Six quantum particles joined as a network of 8 bonds: bounds from springs

Six distinguishable particles of mass 1, except that number 1 has mass 4, move in the three-dimensional continuum at zero total momentum. They are bonded along 12, 13, 14, 15, 16, 23, 24, 34, and H = Σpᵢ²/2mᵢ + Σ_bonds v(r), with ħ = 1. Bound the ground-state energy E for v = −1/r and v = r³.

Bounds are rounded outwards (lower ones down, upper ones up), and the constants in their formulas in the safe direction; error margins can move even an exact value by one in its last digit. Percentages come from the printed numbers.

If the kinetic energy is at least Σap², with each p conjugate to its bond, then E is at least the sum of the lowest levels e(a) of ap² + v. The naive split divides each particle's 1/2m equally among its bonds. Any springs kr²/2 on the bonds give a split that wastes nothing: if their ground state has ⟨r²⟩ = (3/2)D on a bond, then a = kD²/2 and p = Σₗ⟨rₗ·r⟩pₗ/⟨r²⟩ (optimized Hall–Post). In the tables D, a and e are rounded down in turn, and sums count each bond of a row. For k = 1 the normal modes' z = ω² solve (z − 1)²(4z − 9)(z − 4)² = 0, and are 1, 1, 2.25, 4, 4, so Σω = ΣD ≈ 7.500.
bonds | naive a | D | a
12, 13, 14 | 1/40 + 1/6 = 23/120 | 0.766666 | 0.293888
15, 16 | 1/40 + 1/2 = 21/40 | 1.099999 | 0.604998
23, 24, 34 | 1/6 + 1/6 = 1/3 | 0.999999 | 0.499999

For v = −1/r, scaling gives e(a) = −0.25/a. The best springs obey k ∝ 1/D^(3/2), solved by iteration (0.05 s) and rounded.
bond | naive e | e at k = 1 | tuned k | D | a | e
12 (×3) | −1.3044 | −0.8507 | 1 | 0.8408 | 0.3534 | −0.7075
15 (×2) | −0.4762 | −0.4133 | 0.21 | 2.3779 | 0.5937 | −0.4211
23 (×3) | −0.7500 | −0.5001 | 0.58 | 1.2082 | 0.4233 | −0.5906
Summing over bonds gives E ≥ −7.1156 (naive), −4.8790 (k = 1) and −4.7365 (tuned k). Parabolas α + 0.249 kr²/2 that touch v lie above it, so envelope theory gives Σα + (3/2)Σω ≤ −6.3138 + 8.4353 × √0.249, and E ≤ −2.1045. A Gaussian with variances sD has ⟨H⟩ ≤ 2.1089/s − 5.8228/√s, so E ≤ −4.0192 at s = 0.525. Write it as exp(−ρ²/4s). Any function of this hyperradius ρ sees at most −0.56238∇² − 21.401/ρ in 15 dimensions, the operator that reproduces those terms, so E ≤ −4.1551. A sum of 50 Gaussians reaches −4.4579 (12 s).
Thus −4.7365 ≤ E ≤ −4.4579. Relative to the best upper bound, the three splits fall short by 60%, 9.4% and 6.2%, and the envelope misses by 53%. Tuning the springs closes 34% of the gap left at k = 1.

For v = r³, scaling gives e(a) ≥ 3.45056 a^(3/5). The best springs obey k ∝ √D, solved by iteration (0.05 s) and rounded.
bond | naive e | e at k = 1 | tuned k | D | a | e
12 (×3) | 1.280 | 1.65500 | 0.86 | 0.809962 | 0.282096 | 1.61483
15 (×2) | 2.344 | 2.55236 | 1 | 1.100889 | 0.605978 | 2.55483
23 (×3) | 1.784 | 2.27651 | 0.97 | 1.030052 | 0.514588 | 2.31614
Summing over bonds gives E ≥ 13.880 (naive), 16.89925 (k = 1) and 16.90257 (tuned k). Parabolas α + 2.94 kr²/2 that touch v lie below it, so envelope theory gives Σα + (3/2)Σω ≥ −3.128 + 10.933 × √2.94, and E ≥ 15.618. A Gaussian with variances sD has ⟨H⟩ ≤ 2.7334/s + 48.724 s^(3/2), so E ≤ 16.960 at s = 0.269. Functions of its hyperradius see at most −0.72891∇² + 0.79949 ρ³ in 15 dimensions, so E ≤ 16.943. A sum of 50 Gaussians reaches 16.918 (2.9 s).
Thus 16.90257 ≤ E ≤ 16.918. Relative to the best upper bound, the three splits fall short by 18%, 0.11% and 0.091%, and the envelope misses by 7.7%. Tuning the springs closes 18% of the gap left at k = 1.